A Peierls distortion of the t–J model on the triangular necklace at n = 2/3

Spin-½ electrons move on an infinite one-dimensional lattice with sites A, B, C, D, E and F in each cell, and the operators c are projected so that no site is doubly occupied. Each cell's bonds, with the far end's cell offset in brackets, are of three types:
  α (in triangles): A–B, A–C, D–E, D–F, with t = 1, J = 1
  β (in triangles): B–C, E–F, with t = 1, J = 1
  γ (backbone): A–D, D–A(1), with t = 0.5, J = 0.25
Coordination numbers are 4 for A and D, and 2 for B, C, E and F.

  H = Σ_bonds [−t T_ij + J(S_i·S_j − (1/4) n_i n_j)],

with T_ij = Σ_σ (c†_iσ c_jσ + h.c.), n_i = n_i↑ + n_i↓ and S_i the spin at i. There are n = 2/3 electrons per site, or 4 per cell, and e is the ground-state energy per site. A static distortion multiplies t by 1 + u on A–B and A–C, and by 1 − u on D–E and D–F, at an elastic cost Ku² per site, with |u| ≤ 1. For which K does the minimum of Φ = e(u) + Ku² provably lie at u ≠ 0, and where?

Bounds on e, Φ and |u| are rounded outwards (lower ones down, upper ones up), and the limits on K down. Gaps come from the printed numbers.

Lower bounds come from Anderson's argument. In a symmetry-averaged state equivalent terms have equal means, so one cell of H − μ Σ n_i has the same mean as any cluster operator h with the same total coefficient for each type of term. That mean is at least the lowest level of h over all particle numbers, or the sum of these if several clusters share h. The equivalent sites are A ~ D and B ~ C ~ E ~ F. At u ≠ 0 only the symmetries that keep the distortion count, so some types split. The coefficients are optimized on the sites A0 B0 C0 D0 E0 (I) and A0 D0 E0 F0 A1 (II), and then on A0 B0 C0 D0 E0 F0 A1 B1 C1 D1, there with T_ij and S_i·S_j allowed on further pairs, in 4 s a point. Sites are named by position, so B1 is site B of cell 1. Upper bounds are from matrix-product states of bond dimension up to 56. The gap between the two is given relative to the energy 0.9011 that the undistorted trial state gains over uncorrelated sites, filled at random. At u = 0 these have energy −0.1204.

At u = 0, with sites numbered from 1 as listed, the coefficients on five sites, at μ = 0.037, round to
  h on I = −0.449 T_23 + 1.263 S_2·S_3 + 0.049 n_2 n_3 + 0.898(n_2 + n_3)/2.
  h on II = −4(T_23 + T_24)/2 − 1.551 T_34 − (T_12 + T_25)/2 + 4(S_2·S_3 + S_2·S_4)/2 + 0.737 S_3·S_4 + 0.5(S_1·S_2 + S_2·S_5)/2 − (n_2 n_3 + n_2 n_4)/2 − 0.549 n_3 n_4 − 0.125(n_1 n_2 + n_2 n_5)/2 + 0.024(n_1 + n_5)/2 − 0.098 n_2 − 1.046(n_3 + n_4)/2.
With 0, 1, 2, … electrons the lowest levels are about 0.000, 0.000, −0.0003, −0.0003, −0.0003, −0.0003 on I; 0.00, −4.12, −6.282, −6.283, −6.283, −4.66 on II. The proved minima give e ≥ [−0.0003 − 6.2833 + 0.037 × 4]/6 = −1.0226.

At u = 0.5, the coefficients on five sites, at μ = 0.088, round to
  h on I = −3(T_12 + T_13)/2 − T_23 − 0.066 T_45 − 0.482 T_14 + 2(S_1·S_2 + S_1·S_3)/2 + S_2·S_3 + 0.188 S_1·S_4 − 0.5(n_1 n_2 + n_1 n_3)/2 − 0.25 n_2 n_3 − 0.143 n_4 n_5 − 0.007 n_1 n_4 − 0.14 n_1 − 0.176(n_2 + n_3)/2 + 0.011 n_4 + 0.092 n_5.
  h on II = −0.934(T_23 + T_24)/2 − T_34 − 0.518(T_12 + T_25)/2 + 2(S_2·S_3 + S_2·S_4)/2 + S_3·S_4 + 0.312(S_1·S_2 + S_2·S_5)/2 − 0.357(n_2 n_3 + n_2 n_4)/2 − 0.25 n_3 n_4 − 0.118(n_1 n_2 + n_2 n_5)/2 + 0.052(n_1 + n_5)/2 − 0.099 n_2 − 0.268(n_3 + n_4)/2.
The levels are about 0.00, −2.82, −3.975, −3.974, −3.973, −2.00 on I; 0.00, −1.47, −2.594, −2.594, −2.594, −1.95 on II. The proved minima give e ≥ [−3.9746 − 2.5940 + 0.088 × 4]/6 = −1.0361.

The table's other lower bounds, including all those on 10 sites, come from separate certificates that are not shown. Unless stated otherwise, what follows uses the better lower bound in each row.
u | lower bound, 5 sites | lower bound, 10 sites | upper bound | gap
0 | −1.0226 | −1.0218 | −1.0215 | 0.033%
0.1 | −1.0274 | −1.0221 | – | –
0.2 | −1.0285 | −1.0230 | −1.0226 | 0.044%
0.3 | −1.0302 | −1.0244 | −1.0240 | 0.044%
0.4 | −1.0327 | −1.0265 | −1.0262 | 0.033%
0.5 | −1.0361 | −1.0297 | −1.0294 | 0.033%
0.6 | −1.0406 | −1.0343 | −1.0340 | 0.033%
0.8 | −1.0568 | −1.0502 | −1.0500 | 0.022%
1 | −1.0899 | −1.0836 | – | –

The lattice distorts if some trial state has Φ below the lower bound at u = 0:
  u = 0.2: (−1.0218 + 1.0226)/0.2² proves it for K < 0.020
  u = 0.3: (−1.0218 + 1.0240)/0.3² proves it for K < 0.024
  u = 0.4: (−1.0218 + 1.0262)/0.4² proves it for K < 0.027
  u = 0.5: (−1.0218 + 1.0294)/0.5² proves it for K < 0.030
  u = 0.6: (−1.0218 + 1.0340)/0.6² proves it for K < 0.033
  u = 0.8: (−1.0218 + 1.0500)/0.8² proves it for K < 0.044
So u ≠ 0 for every K < 0.044. The bound from five sites would reach K < 0.042. If the trial energy at u = 0 were exact, the limit would be 0.044.

A symmetry reverses u, and e is concave in u since H is linear in it. So between grid points e lies above the chords of the lower bounds. At K = 0.035 the best trial state has Φ ≤ −1.0500 + 0.035 × 0.8² ≤ −1.0276.
range of u | slope of the chord | Φ is at least | verdict
0 to 0.1 | −0.003 | −1.0219 | excluded
0.1 to 0.2 | −0.009 | −1.0218 | excluded
0.2 to 0.3 | −0.014 | −1.0216 | excluded
0.3 to 0.4 | −0.021 | −1.0213 | excluded
0.4 to 0.5 | −0.032 | −1.0211 | excluded
0.5 to 0.6 | −0.046 | −1.0217 | excluded
0.6 to 0.8 | −0.0795 | −1.0278 | possible
0.8 to 1 | −0.167 | −1.0486 | possible
Solving for the crossings, and rounding outwards, leaves 0.79 ≤ |u| ≤ 1.

At K = 0.024, u = 0.8 gives Φ ≤ −1.0346, which leaves 0.79 ≤ |u| ≤ 1. At K = 0.07, u = 0 gives Φ ≤ −1.0215, which leaves |u| ≤ 0.1. At K = 0.2, u = 0 gives Φ ≤ −1.0215, which leaves |u| ≤ 0.05.